Bounds on the lowest ²A₂″ and ⁴E″ levels of HeH₅⁴⁺ (centred trigonal bipyramid, R = 2 bohr)

Three electrons move in the continuum around fixed nuclei: H(1) and H(2) are the poles of a trigonal bipyramid and H(3), H(4) and H(5) its equator, all at a distance R from He at its centre, where R = 2. In atomic units Ĥ = h₁ + h₂ + h₃ + 1/r₁₂ + 1/r₁₃ + 1/r₂₃, with h = −∇²/2 − 2/r_He − 1/r_H(1) − 1/r_H(2) − 1/r_H(3) − 1/r_H(4) − 1/r_H(5). Energies omit the nuclear repulsion, 5·2/2 + 6·1/2.8284 + 3·1/3.4641 + 1/4 ≈ 8.237. The point group is D3h, with He at (0, 0, 0), H(1) at (0, 0, 2.00) and H(3) at (2.00, 0, 0) and the others placed by symmetry. In each of the sectors ²A₂″ (transforming like z) and ⁴E″ (transforming like xz), the levels are E₀ ≤ E₁ ≤ …, with each multiplet counted once. Enclose E₀.

Bounds are rounded outwards (lower ones and ρ down, upper ones up). Percentage gaps come from the printed numbers.

The simplest bound unites the centres. With the hydrogen-like g_A = −∇²/2 − 7/r_A, h = (2/7)g_He + (1/7)g_H(1) + (1/7)g_H(2) + (1/7)g_H(3) + (1/7)g_H(4) + (1/7)g_H(5), so dropping the repulsion and filling each g's shells gives at least −55.125 for doublets (1s² 2s) and −36.75 for quartets (1s 2s 2p). The states of h below −1.16 are counted by the eigenvalues above 1 of its Birman–Schwinger kernel. Expanding that in 1710 Sturmians, with a bound on the rest, shows that eigenvalue number 27 is at most 0.975, so there are only 26: 6×a₁′ + 3×a₂″ + 5×e′ + 3×e″ + a₂′. Gaussian orbitals |i⟩ approximate those, and a₂″ + 2×e′ + a₁′ + e″ more allow for correlation. Bounds on their residuals prove h ≥ Σ eᵢ|i⟩⟨i| − 1.16(1 − P), where P projects on all 34. These are the main ones used below, with their radius about the centre of charge, their mean inverse distance from each kind of centre (which shows where they sit) and their e:

orbital | √⟨r²⟩ | ⟨1/r_He⟩ | ⟨1/r_H(1)⟩ | ⟨1/r_H(3)⟩ | e
1a₁′ | 0.861 | 2.00 | 0.50 | 0.50 | −4.503
1a₂″ | 1.85 | 0.67 | 0.70 | 0.41 | −2.912
1e′ | 1.86 | 0.66 | 0.41 | 0.59 | −2.845
2a₁′ | 2.10 | 0.83 | 0.54 | 0.48 | −2.701
3a₁′ | 2.2 | 0.50 | 0.64 | 0.50 | −2.395
2e′ | 2.3 | 0.53 | 0.37 | 0.51 | −2.052
1e″ | 2.5 | 0.48 | 0.43 | 0.39 | −1.933
2a₂″ | 2.7 | 0.56 | 0.55 | 0.35 | −1.745
3a₂″ | 3.1 | 0.38 | 0.44 | 0.35 | −1.562
1a₂′ | 3.2 | 0.36 | 0.30 | 0.38 | −1.386

Without repulsion a configuration has its bare energy, the sum of its e. Bazley's projection restores part of the repulsion: by Cauchy–Schwarz, 1/r₁₂ is at least the operator that is (Q r₁₂ Q)⁻¹ on a set Q of orbital pairs and 0 elsewhere. One use of it is to split Ĥ into pairs, as half the sum of hᵢ + hⱼ + 2/rᵢⱼ. Each term is then above −6.384 (³A₂″) as a triplet and −7.108 (¹A₁′) as a singlet. That gives (3/4)(−6.384 − 7.108) ≥ −10.119 for doublets, which have on average 3/2 pairs of each kind, and (3/2)(−6.384) ≥ −9.576 for quartets, whose three pairs are all triplets. With the three projected repulsions kept together, a state with an electron outside P is only known to lie above the other two electrons' bound plus that electron's −1.16. That is a ceiling on the bounds, at −7.980 − 1.16 = −9.140 for doublets and −6.882 − 1.16 = −8.042 for quartets. With all pairs in Q, the sectors with the lowest bounds are:

sector | lowest configuration | bare | configurations | E₀ ≥
²A₂″ | (1a₁′)² 1a₂″ | −4.503 − 4.503 − 2.912 = −11.918 | 1144 | −9.844
²E′ | (1a₁′)² 1e′ | −4.503 − 4.503 − 2.845 = −11.851 | 2239 | −9.779
²A₁′ | (1a₁′)² 2a₁′ | −4.503 − 4.503 − 2.701 = −11.707 | 1199 | −9.672
²E″ | (1a₁′)² 1e″ | −4.503 − 4.503 − 1.933 = −10.939 | 2128 | ceiling
²A₂′ | (1a₁′)² 1a₂′ | −4.503 − 4.503 − 1.386 = −10.392 | 1033 | ceiling
⁴E″ | 1a₁′ 1a₂″ 1e′ | −4.503 − 2.912 − 2.845 = −10.260 | 996 | −8.794
⁴A₂′ | 1a₁′ (1e′)² | −4.503 − 2.845 − 2.845 = −10.193 | 509 | −8.751
⁴A₂″ | 1a₁′ 1a₂″ 2a₁′ | −4.503 − 2.912 − 2.701 = −10.116 | 508 | −8.748
⁴E′ | 1a₁′ 1e′ 2a₁′ | −4.503 − 2.845 − 2.701 = −10.049 | 995 | −8.666
⁴A₁′ | 1a₁′ 2a₁′ 3a₁′ | −4.503 − 2.701 − 2.395 = −9.599 | 493 | −8.310

The next bare energies in ²A₂″ are (1a₁′)² 2a₂″ at −10.751, (1a₁′)² 3a₂″ at −10.568 and 1a₁′ 1a₂″ 2a₁′ at −10.116. The next bare energies in ⁴E″ are 1a₁′ 1a₂″ 2e′ at −9.467, 1a₁′ 1e′ 1e″ at −9.281 and 1a₁′ 2a₁′ 1e″ at −9.137. With Q limited to pairs of the lowest orbitals (35 s in all), the ceiling and the first two levels' bounds are:

orbitals | ²A₂″ ceiling | E₀ ≥ | E₁ ≥ | ⁴E″ ceiling | E₀ ≥ | E₁ ≥
2 | −9.245 | −9.975 | −9.831 | −8.509 | −9.766 | −9.283
4 | −9.238 | −9.968 | −9.824 | −8.365 | −9.139 | −8.973
5 | −9.196 | −9.936 | −9.782 | −8.071 | −8.964 | −8.858
8 | −9.194 | −9.927 | −9.780 | −8.070 | −8.853 | −8.775
13 | −9.186 | −9.899 | −9.589 | −8.052 | −8.817 | −8.388
18 | −9.177 | −9.889 | ceiling | −8.050 | −8.814 | −8.174
26 | −9.175 | −9.886 | ceiling | −8.049 | −8.810 | −8.139
29 | −9.160 | −9.865 | ceiling | −8.044 | −8.800 | −8.132
34 | −9.140 | −9.844 | ceiling | −8.042 | −8.794 | −8.124

For a normalized ψ of K symmetrized correlated Gaussians, λ = ⟨Ĥ⟩ is an upper bound and r = (Ĥ − λ)ψ is the residual. If λ < ρ ≤ E₁, then (Ĥ − E₀)(Ĥ − ρ) ≥ 0, which gives Temple's E₀ ≥ λ − ‖r‖²/(ρ − λ). Even with half its kinetic energy, h is certified to stay above −7.6. So with T the electrons' kinetic energy and any s > 0, Ĥ + c ≥ (T + s)/2 for c = 22.8 + s/2. Dividing the product by Ĥ + c discounts the residual's short wavelengths, and gives the weighted bound E₀ ≥ λ − μ(ρ + c)/(ρ − λ) for a certified μ ≥ 2⟨r|(T + s)⁻¹|r⟩. Both norms are rounded up far enough to cover the rounding of λ.

²A₂″ has ρ = −9.14, s = 5 and c = 25.3:

K | λ | ‖r‖² | μ | Temple's bound | weighted bound | seconds
1 | −9.130 | 6.32 | 0.585 | no bound | no bound | 0.2
2 | −9.548 | 7.20 | 0.260 | −27.2 | −19.847 | 0.5
4 | −9.668 | 4.90 | 0.102 | −18.95 | −12.790 | 1.3
8 | −9.711 | 3.97 | 0.0552 | −16.67 | −11.274 | 3.5
16 | −9.734 | 2.23 | 0.0197 | −13.49 | −10.270 | 12
32 | −9.744 | 1.48 | 0.00733 | −12.20 | −9.941 | 39
64 | −9.7470 | 0.840 | 0.00214 | −11.14 | −9.8040 | 150

In the last row ρ − λ = 0.6070, so the weighted bound subtracts 0.00214·16.16/0.6070 ≤ 0.0570.

⁴E″ has ρ = −8.124, s = 5 and c = 25.3:

K | λ | ‖r‖² | μ | Temple's bound | weighted bound | seconds
1 | −8.372 | 4.55 | 0.400 | −26.8 | −36.076 | 0.2
2 | −8.592 | 4.83 | 0.196 | −19.0 | −15.786 | 0.4
4 | −8.674 | 4.59 | 0.135 | −17.02 | −12.890 | 1.1
8 | −8.732 | 3.14 | 0.0519 | −13.90 | −10.199 | 3.1
16 | −8.754 | 1.94 | 0.0198 | −11.84 | −9.294 | 11
32 | −8.763 | 1.14 | 0.00736 | −10.55 | −8.961 | 40
64 | −8.7666 | 0.650 | 0.00260 | −9.78 | −8.8361 | 150

In the last row ρ − λ = 0.6426, so the weighted bound subtracts 0.00260·17.176/0.6426 ≤ 0.0695.

Here are the lower bounds together. In brackets is each one's gap to the best upper bound, relative to the ionization energy (the ion's ground energy, from a separate trial function, less this level's upper bound: −7.898 + 9.747 = 1.849 for ²A₂″) and the mean electron repulsion (1.386 for ⁴E″).

method | ²A₂″ | ⁴E″
united centres | −55.125 (2454%) | −36.75 (2019%)
bare | −11.918 (117%) | −10.260 (108%)
pairs | −10.119 (20%) | −9.576 (58%)
Bazley, 34 orbitals | −9.844 (5.2%) | −8.794 (2.0%)
Temple | −11.14 (75%) | −9.78 (73%)
weighted | −9.8040 (3.1%) | −8.8361 (5.0%)
E₀ ∈ | [−9.8040, −9.7470] | [−8.794, −8.7666]

⁴E″ − ²A₂″ is in [0.9530, 1.0374], and the first row whose bound on ⁴E″ proves that order is "pairs". Adding at least 8.237 for the centres puts ²A₂″ above −1.567, at least 1.780 above separated ground-state He + H + H⁺ + H⁺ + H⁺ + H⁺ (at most −(2 − 5/16)² − 1/2 ≤ −3.347, by a screened 1s² trial function). Adding at least 8.237 for the centres puts ⁴E″ above −0.557, at least 2.443 above separated ground-state He⁺ + H + H + H⁺ + H⁺ + H⁺ (−2 − 1/2 − 1/2 = −3). With only ²E′ ≥ −9.779 from Bazley's projection, this does not prove ²A₂″ to be the lowest doublet. The lowest quartet is ⁴E″, as the same methods give ⁴A₂′ ≥ −8.751, ⁴A₂″ ≥ −8.748, ⁴E′ ≥ −8.666 and at least −8.310 in every other sector. The last trial functions have these means, which are not bounds (Σ runs over the electrons or their pairs, and equivalent centres are averaged):

state | kinetic energy | r₁₂ | Σ1/rᵢⱼ | Σ1/r_He | Σ1/r_H(1) | Σ1/r_H(3)
²A₂″ | 3.664 | 2.08 | 1.897 | 3.862 | 1.719 | 1.382
⁴E″ | 3.521 | 2.49 | 1.386 | 3.024 | 1.600 | 1.475